Lower bounds from smaller clusters, for charges (+2, −1, −1, +1) of masses (∞, 5, 3, 1) in a plane

Four point charges move in a continuous plane, with H = Σ pᵢ²/2mᵢ + Σᵢ<ⱼ qᵢqⱼ/rᵢⱼ and ħ = 1. Particles 1 to 4 have charges +2, −1, −1, +1 and masses ∞, 5, 3, 1. E is the bottom of the spectrum. Labels such as 12 name groups of particles. Bound E by splitting H.

Bounds are rounded outwards (lower ones down, upper ones up). Gaps, and percentages of them, come from the printed numbers.

If H is split into pieces, E is at least the sum of their ground energies. An attraction −g/r with kinetic energy νk²/2, where the momentum k is conjugate to the separation, has the ground energy −2g²/ν. An isolated pair has ν = 1/mᵢ + 1/mⱼ:
attracting pairs | g | ν | energy alone
12 | 2 | 0.2 | −40
13 | 2 | 1/3 | −24
24 | 1 | 1.2 | −5/3
34 | 1 | 4/3 | −1.5

Drop the repulsions (14, 23) and divide each particle's kinetic energy equally among its attractions. Rounded down, the pairs get ν₁₂ = 0.1; ν₁₃ = 1/6; ν₂₄ = 0.6; ν₃₄ = 2/3, so E ≥ −2[4/0.1 + 4/(1/6) + 1/0.6 + 1/(2/3)] ≥ −134.34. Better, particle 2 gives all to 12; 3 gives all to 13; 4 gives 0.5 to 24 and 0.5 to 34. Then ν₁₂ = 0.2; ν₁₃ = 1/3; ν₂₄ = ν₃₄ = 0.5, and E ≥ −2[4/0.2 + 4/(1/3) + 2 × 1/0.5] = −72.00.

Any combination Σcₙpₙ with cⱼ − cᵢ = 1 (and c₁ = 0) is conjugate to the separation of i and j. A semidefinite program picks
k₁₂ = p₂ + 0.08p₄, ν₁₂ = 0.1992
k₁₃ = p₃ + 0.11p₄, ν₁₃ = 0.329
k₂₄ = −0.03p₂ + 0.01p₃ + 0.97p₄, ν₂₄ = 0.549
k₃₄ = −0.08p₃ + 0.92p₄, ν₃₄ = 0.56
To three decimals, Σνk² is 0.2p₂² + 0.333p₃² + 0.996p₄² + 0.001p₃·p₄, and twice the kinetic energy is 0.2p₂² + 0.333p₃² + p₄². Unrounded, the latter minus the former is positive semidefinite. So E ≥ −2[4/0.1992 + 4/0.329 + 1/0.549 + 1/0.56] ≥ −71.70.

A triple can also keep part of a repulsion. Each takes a positive part of the kinetic form, which fixes its three ν (rounded here, with their shares of the isolated values; the rest of each is spent in triples that lack that pair). Its energy is at least inf (hφ)/φ for its Hamiltonian h and any φ > 0 (Barta). Here log φ is a polynomial of 255 terms in compactified distances, and Bernstein expansions verify the infimum. With optimized shares:
123: potential −1.78/r₁₂ − 1.78/r₁₃ + 1/r₂₃, with ν₁₂ = 0.1770 (89%), ν₁₃ = 0.2861 (86%), ν₂₃ = 0.4566 (86%). Its pair 12 alone would have −35.80, and the triple is above −43.065.
124: potential −0.22/r₁₂ − 1/r₂₄ + 1/r₁₄, with ν₁₂ = 0.02298 (11%), ν₂₄ = 0.47481 (40%), ν₁₄ = 0.28887 (29%). Its pair 12 alone would have −4.212, and the triple is above −4.372.
134: potential −0.22/r₁₃ − 1/r₃₄ + 1/r₁₄, with ν₁₃ = 0.04698 (14%), ν₃₄ = 0.97056 (73%), ν₁₄ = 0.59049 (59%). Its pair 13 alone would have −2.060, and the triple is above −2.138.
No attraction goes to 234. So E ≥ −43.065 − 4.372 − 2.138 ≥ −49.58.

From above, 200 correlated Gaussians give E ≤ −49.02, in ball arithmetic. Relative to that energy:
pieces | E ≥ | gap | seconds
pairs, equal shares | −134.34 | 174% | –
pairs, tuned shares | −72.00 | 47% | –
pairs, mixed momenta | −71.70 | 46% | 0.03
triples | −49.58 | 1.1% | 73
Thus −49.58 ≤ E ≤ −49.02, from the row for triples. Triples close 98% of the gap that pairs leave.

The rest is uncertified. The triples' own trial energies add up to −49.08, so up to about 89% of their gap comes from bounding them, and the rest from the splitting. With the repulsions dropped, the best triples would give about −70.9. In the Gaussian state the repulsion is 0.0784 (14) and 12.4 (23), or 55% of the pairs' gap of 22.68. Each triple's mean in that state exceeds its bound. The last column is the loss, relative to |E|, of the best splitting without that triple and its copies.
triple | mean | excess, over all copies | loss without it
123 | −42.852 | 0.213 | 30%
124 | −4.183 | 0.189 | 4.6%
134 | −1.994 | 0.144 | 4.0%

The relaxations' optimal ⟨1/r⟩, beside the Gaussian state's:
pairs | coupling | pairs' optimum | triples' optimum | Gaussians
12 | −2 | 40.2 | 38 | 37.7
13 | −2 | 24.3 | 17 | 17.5
14 | +2 | dropped | not resolved | 0.0392
23 | +1 | dropped | 12 | 12.4
24 | −1 | 7.29 | not resolved | 0.0392
34 | −1 | 7.14 | not resolved | 0.0392